The ground-state spin of Fe₆Ni as a sulfide-bridged trigonal prism with one end capped

Site 1 is Ni²⁺ (s = 1); sites 2, 3, 4 are Fe²⁺ (s = 2); sites 5, 6, 7 are Fe³⁺ (s = 5/2). H = Σ J Sᵢ·Sⱼ over 12 bonds (model values, cm⁻¹):
J = 250 on 2–5, 3–6, 4–7, 5–6, 5–7, 6–7
J = 150 on 1–2, 1–3, 1–4
J = 100 on 2–3, 2–4, 3–4
Without diagonalizing, which total spin from 1/2 to 29/2 has the least energy E(S)? M is the total Sᶻ.

Bounds, including those in the coupled state's steps, are rounded outwards (lower ones down, upper ones up). Differences and the percentage come from the printed bounds.

Lieb–Mattis fails on the loop 1–2–3–1, with its 3 antiferromagnetic bonds. A best collinear state turns 3, 4, 5 down and frustrates 1–2, 3–4, 6–7, for an energy −10537.5 + 2×2262.5 = −6012.5 and |M| = 3/2.

S(A) sums the spins on the sites A, and a ⊗ b → c gives the sizes of two spins and of their sum. In a coupled state Sᵢ acts as gᵢS(A) (projection theorem), with g = 1 at first. Joining A to B adds the energy K times the product S(A)·S(B), where K = Σ J gᵢgⱼ over the bonds between them:
  Align S(1,7) to 7/2: g = 2/7 for s = 1 and 5/7 for s = 5/2.
  Align S(3,5) to 9/2: g = 4/9 for s = 2 and 5/9 for s = 5/2.
  S₂ with S(3,5), 2 ⊗ 9/2 → 5/2: product (8.75 − 6 − 24.75)/2 = −11, K = 100×(4/9) + 250×(5/9) = 550/3, energy −6050/3; g scales by (6 − 11)/8.75 = −4/7 and 11/7.
  S(2,3,5) with S₆, 5/2 ⊗ 5/2 → 1: product (2 − 8.75 − 8.75)/2 = −7.75, K = 250×(44/63) + 250×(55/63) = 2750/7, energy −42625/14; g scales by 1/2 and 1/2.
  S(2,3,5,6) with S₄, 1 ⊗ 2 → 3: product (12 − 2 − 6)/2 = 2, K = 100×(−2/7) + 100×(22/63) = 400/63, energy 800/63; g scales by (2 + 2)/12 = 1/3 and 2/3.
  S(1,7) with S(2…6), 7/2 ⊗ 3 → 1/2: product (0.75 − 15.75 − 12)/2 = −13.5, K = 150×(−2/21)×(2/7) + 150×(22/189)×(2/7) + 150×(2/7)×(2/3) + 250×(2/3)×(5/7) + 250×(55/378)×(5/7) + 250×(1/6)×(5/7) > 204.270, energy < −2757.6.
So min E ≤ −6050/3 − 42625/14 + 800/63 − 2757.6 < −7806.2, with S = 1/2. A matrix-product state certifies E(1/2) ≤ −8315.3. Any sector with a lower bound above that is out.

Split H − 800M into solvable pieces, whose minima add up to a lower bound. M′ is a piece's own M:
  200 S₂·S₅ − 300M′ is least at 2 ⊗ 5/2 → 1/2: 200×(−7) − 300×(1/2) = −1550; likewise S₃·S₆ and S₄·S₇
  50 S₂·S(1,5) − 125M′ is least at 2 ⊗ 7/2 → 3/2: 50×(−9) − 125×(3/2) = −637.5; likewise S₃·S(1,6) and S₄·S(1,7)
  125 S(5,6,7)² − 375M′ is least at spin 1/2: 125×0.75 − 375×(1/2) = −93.75
  50 S(1,2,3,4)² − 375M′ is least at spin 3: 50×12 − 375×3 = −525
Bonds in several pieces get their full J: 100 + 50 = 150 on 1–2; 200 + 50 = 250 on 2–5 (and bonds equivalent by symmetry). The pieces' fields total 375 + 3×125 = 750 on 1; 375 + 300 + 125 = 800 on 2…7. The field missing on single spins costs at most 50×1 = 50. Subtract the squares' s(s+1) terms, 4281.25. The sum is −3×1550 − 3×637.5 − 93.75 − 525 − 50 − 4281.25 = −11512.5, so at M = S, E(S) ≥ −11512.5 + 800S. That reaches −8315.3 at S ≈ 4.00, and excludes S ≥ 9/2.

A moment bound minimizes ⟨H⟩ requiring only ⟨O†O⟩ ≥ 0 for spin polynomials O of a given degree (at degree 3, scalars and vectors on connected sites), and that S² acts as S(S+1) in the moments used. Optimality adds two facts about a sector's lowest state: ⟨[H, Sᵢ·Sⱼ×Sₖ]⟩ = 0, and ⟨[O, [H, O]]⟩ ≥ 0 for O = Σ c Sᵢ·Sⱼ. Certified bounds on E(S) (costs are for S = 1/2), with a dash where one wasn't run:
S | multiplets | degree 1 (6 moments, <0.1 s) ≥ | degree 2 (56, <0.1 s) ≥ | + optimality (56, 0.1 s) ≥ | + degree 3 (281, 0.4 s) ≥ | trial ≤
1/2 | 453 | −9732.5 | −8496.9 | −8462.5 | −8354.9 | −8315.3
3/2 | 834 | −9583.3 | −8334.8 | −8305.0 | −8206.8 | −8178.0
5/2 | 1090 | −9267.9 | −7974.7 | – | – | –
7/2 | 1197 | −8790.1 | −7445.9 | – | – | –
The spins not listed are already excluded.

Degree 1 removes none; degree 2 removes S = 5/2 and 7/2; optimality removes S = 3/2. E(1/2) is enclosed to 39.6 cm⁻¹ (0.48% of 8315.3). So the ground state has S = 1/2, and not the collinear 3/2. The lowest level of another spin lies between −8206.8 + 8315.3 = 108.5 and −8178 + 8354.9 = 176.9 cm⁻¹ higher.

Uncertified, symmetrized ⟨Sᵢ·Sⱼ⟩ at S = 1/2 in the last relaxation (trial state in brackets), for one bond of each symmetry class: −0.52 (−0.48) on 1–2, −2.08 (−2.13) on 2–3, −6.34 (−6.28) on 2–5, −3.66 (−3.67) on 5–6.